Two protons and two neutrons in the 0f7/2 shell with a schematic force: bounds on the lowest I = 3, T = 0 level

Two protons and two neutrons occupy one j = 7/2 orbit, a finite basis of 16 states. In MeV,
H = −n₀ + 2 n₂ + 2 n₃ + 3 n₄ − n₅ + n₆ + n₇,
where n_J counts the pairs of angular momentum J = 0, …, 7 (isospin 1 for even J, 0 for odd). Bound E, the lowest of the two levels with total spin I = 3 and isospin T = 0.

Bounds are rounded outwards (lower ones down, upper ones up). Gaps and percentages come from the printed numbers.

⟨H⟩ depends only on the mean n_J ≥ 0, so minimizing it under any conditions that every state obeys bounds E from below. There are 4·3/2 = 6 pairs, so E ≥ 6·(−1) = −6. Written as a sum over pairs, T² fixes Y = n₀ + n₂ + n₄ + n₆ at T(T + 1)/2 + 3·4·2/8 = 3. Likewise I² fixes X = 2 n₁ + 6 n₂ + 12 n₃ + 20 n₄ + 30 n₅ + 42 n₆ + 56 n₇ at I(I + 1) + 4·2·j(j + 1) = 12 + 126 = 138. These sum rules give −3.72, at n₀ = 13/7, n₅ = 3 and n₆ = 8/7.

The square of the rank-k multipole operator (k = 2, …, 7) can't be negative. Recoupled into pairs, it is G_k = 4 + 2 Σ R_k(J) n_J ≥ 0, with R_k(J) = −8(−1)^J{7/2 7/2 J; 7/2 7/2 k} (a 6j symbol). The isovector one (k ≥ 1) is G′_k = 12 + 2 (Σ_(J even) − 3 Σ_(J odd)) R_k(J) n_J ≥ 0. The SO(5) quasi-spin Casimir gives n₀ = [(4 − v)(18 − v)/4 + t(t + 1)]/8 at seniority v and reduced isospin t. State counting allows (v, t) = (4, 0), so n₀ = 0.

Of these 14 inequalities the minimum violates two. Each step imposes the violated one that raises the bound most.
1. Imposing n₀ ≤ 0 gives E ≥ 2.16, at n₂ = 13/6, n₅ = 3 and n₆ = 5/6. In its place, G₃ (which was −0.97) would give −2.49.
Now all 14 hold. The linear program's multipliers give a certificate, in which no term after the first is negative in this sector. Using Σ n_J = 6,
H = 13/6 + (2/9) n₁ + (5/2) n₃ + (25/18) n₄ + (49/18) n₇ + (19/6) (−n₀) + (7/3) (Y − 3) − (1/36) (X − 138) ≥ 13/6.
Leaving out one group at a time, the linear program falls to −2.49 without seniority, and can spare the G′_k, the even-rank G_k or the odd-rank G_k.

Trial states in this sector bound E from above. One of greatest G₂, with n_J ≈ 0, 0.54, 1.20, 0.58, 1.50, 0.96, 0.30, 0.92, gives E ≤ 8.33. The best I = 3, T = 0 vector in 56 determinants (0.1 s), with n_J ≈ 0, 0.19, 0.55, 1.34, 1.50, 1.31, 0.95, 0.16, gives E ≤ 8.08. The best vector's excess of 5.92 MeV over 2.16 comes from the certificate's terms (multiplier times value in the unrounded state), led by (5/2)·1.34 for n₃ (57%), (25/18)·1.50 for n₄ (35%) and (49/18)·0.162 for n₇ (7%).

For O of the form a†a†a† (T1) or a†a†a (T2), the three-body terms of O†O + OO† ≥ 0 cancel, which leaves 37 matrix conditions on the n_J, of size ≤ 8. Step 1 violates four, above all T2 at rank 1/2 and isospin 1/2. That one implies 11 n₀ − 60 n₁ + 19 n₂ + 245 n₃ + 96 n₄ − 23 n₅ − 22 n₆ + 49 n₇ ≥ 0, where step 1 has −46, and this cut alone gives 2.63. With all 37, a minimum (uncertified) has n_J ≈ 0, 0.00, 2.07, 0.20, 0.00, 2.80, 0.93, 0.00.
conditions | E ≥ | gap | time
sum rules | −3.72 | 295% | <1 ms
linear program | 2.16 | 148% | 1 ms
+ T1 | 2.16 | 148% | 30 ms
+ T2 | 2.66 | 136% | 60 ms
Gaps to the upper bound are shares of the 4 MeV spread of the pair energies. So 2.66 ≤ E ≤ 8.08 MeV, with the lower bound from the T2 row, whose own certificate isn't printed.

Nearby spins have these numbers of levels, two lower bounds and upper bound.
I | levels | linear program | + T1, T2 | E ≤
0 | 3 | −2.72 | −0.69 | −0.38
2 | 4 | −1.63 | −0.24 | 3.91
3 | 2 | 2.16 | 2.66 | 8.08
4 | 5 | −2.02 | −0.01 | 2.79
5 | 2 | 1.66 | 2.42 | 5.19
6 | 5 | −1.94 | 0.45 | 2.35
7 | 2 | 0.94 | 2.31 | 5.39
8 | 3 | 0.55 | 2.52 | 3.73
The lowest T = 0 level lies at or below −0.38. Run on all 11 possible spins, listed or not, the linear program leaves I = 0, 2, 4 or 6 for it, the least bound among the rest being 0.55 at I = 8. Adding T1 and T2 proves that I = 0, the least bound among the rest being −0.24 at I = 2.